Klein–Gordon levels of a spinless particle in the Gaussian well, from both sides

In the continuum in two dimensions (ħ = c = 1, unit mass), (E − V)²ψ = (1 − ∇²)ψ with V = −1.4e^(−0.25r²). Bound the lowest positive E for m = 0 and |m| = 1. Errors are relative to the binding energy 1 − E.

Bounds are rounded outwards (lower ones down, upper ones up). Errors come from the printed numbers.

In each sector, and for any φ(r), completing a square gives 1 − ∇² ≥ M = 1 + φ′ + (2|m| + 1)φ/r − φ². A solution needs (E − V)² ≥ M somewhere, and V ≤ 0, so E ≥ inf L with L = V + √M. From above, a trial energy E < 1 is at or above the level once ⟨(E − V)²⟩ ≥ 1 + ⟨p²⟩ in some state, so any reduced radial function u gives E ≤ ⟨V⟩ + √(1 + ⟨p²⟩ − ⟨V²⟩ + ⟨V⟩²). From a simple start, and with coefficients from convex optimization, each step adds the term that does best and can be rounded and proved in interval arithmetic, with near ties going to the shorter formula. A few of the others, picked by rank, are compared with it, using unrounded and uncertified optima. The tables give L at a few radii, the lower bound's error, and the time to round and prove it. Errors are measured from the middle of a validated node count's interval.

Take m = 0.
1. With φ = 3.4r/(4 + r²), M = 1 + 6.8/(4 + r²) − 18.36r²/(4 + r²)² and L ≥ 0.184, tightest at r ≈ 1.0.
2. Adding r/(25 + r²) removes 69% of the error. That gain would be 97% as large with r/√(4 + r²) and under 1% with a constant. With φ = 2.4r/(4 + r²) + 6.1r/(25 + r²), M = 1 + 4.8/(4 + r²) + 12.2/(25 + r²) − 10.56r²/(4 + r²)² − 29.28r²/((25 + r²)(4 + r²)) − 49.41r²/(25 + r²)² and L ≥ 0.216, tightest at r ≈ 0.94.
3. Adding r/√(0.25 + r²) removes 43% of the error. That gain would be 91% as large with r e^(−0.2r) and under 1% with e^(−2r). With φ = 2.7r/(4 + r²) + 5.97r/(25 + r²) − 0.049r/√(0.25 + r²), φ′ + φ/r = 21.6/(4 + r²)² + 298.5/(25 + r²)² − 0.196(1 + 2r²)/(1 + 4r²)^(3/2) and L ≥ 0.2222, tightest at r ≈ 0 and 1.1.
4. Adding r/(0.25 + r²) removes 63% of the error. That gain would be 66% as large with r e^(−0.5r) and 30% with e^(−0.5r). With φ = 3.3r/(4 + r²) + 6.8r/(25 + r²) − 0.295r/√(0.25 + r²) + 0.087r/(0.25 + r²), φ′ + φ/r = 26.4/(4 + r²)² + 340/(25 + r²)² − 1.18(1 + 2r²)/(1 + 4r²)^(3/2) + 0.696/(1 + 4r²)² and L ≥ 0.2275, tightest at r ≈ 0.42 and 1.3.
A node count gives 0.230583 < E < 0.230584.
step | L(0.1) | L(0.42) | L(0.89) | L(1.5) | L(3) | error | time
1 | 0.242 | 0.223 | 0.188 | 0.217 | 0.591 | 6.1% | 30 ms
2 | 0.239 | 0.230 | 0.217 | 0.237 | 0.282 | 1.9% | 70 ms
3 | 0.2238 | 0.2336 | 0.2255 | 0.2298 | 0.2476 | 1.1% | 0.2 s
4 | 0.2426 | 0.2276 | 0.2302 | 0.2291 | 0.2318 | 0.40% | 0.2 s
u = √r e^(−0.75r) has ⟨p²⟩ = 9/16 = 0.5625, ⟨V⟩ ≈ −0.9135 and ⟨V²⟩ ≈ 0.9979, so the root is about 1.1828 and E ≤ 0.270 (5.1%). u = √r e^(−1.31√(r² + 2.25)) has ⟨p²⟩ ≈ 0.590050, ⟨V⟩ ≈ −0.986478 and ⟨V²⟩ ≈ 1.081610, so the root is about 1.217201 and E ≤ 0.23073 (0.019%). The Schrödinger level, near 0.3069 with its rest mass, is too high by about 9.9%.

Take |m| = 1.
1. With φ = 0.8, M = 2.4/r + 0.36 and L ≥ 0.558, tightest at r ≈ 1.2.
2. Adding r/(4 + r²) removes 68% of the error. That gain would be 96% as large with r e^(−0.5r). The constant drops out. With φ = 4r/(4 + r²), M = 1 + 16/(4 + r²) − 24r²/(4 + r²)² and L ≥ 0.677, tightest at r ≈ 1.5.
3. Adding r/(25 + r²) removes 63% of the error. That gain would be 91% as large with r e^(−0.2r). With φ = 3.2r/(4 + r²) + 4.5r/(25 + r²), M = 1 + 12.8/(4 + r²) + 18/(25 + r²) − 16.64r²/(4 + r²)² − 28.8r²/((25 + r²)(4 + r²)) − 29.25r²/(25 + r²)² and L ≥ 0.712, tightest at r ≈ 1.5.
A node count gives 0.732215 < E < 0.732216.
step | L(0.4) | L(0.93) | L(1.5) | L(2.4) | L(4) | error | time
1 | 1.177 | 0.587 | 0.602 | 0.834 | 0.954 | 65% | 20 ms
2 | 0.805 | 0.719 | 0.678 | 0.758 | 0.891 | 21% | 30 ms
3 | 0.797 | 0.739 | 0.713 | 0.745 | 0.731 | 7.5% | 70 ms
u = r^(3/2) e^(−0.98r) has ⟨p²⟩ = 0.9604, ⟨V⟩ ≈ −0.5992 and ⟨V²⟩ ≈ 0.5097, so the root is about 1.3453 and E ≤ 0.747 (5.5%). u = r^(3/2) e^(−1.27√(r² + 1.44)) has ⟨p²⟩ ≈ 1.038075, ⟨V⟩ ≈ −0.649133 and ⟨V²⟩ ≈ 0.549185, so the root is about 1.382123 and E ≤ 0.73299 (0.29%).

Without the node counts, the best bounds above put the step from one of these levels to the next between 0.481 and 0.506.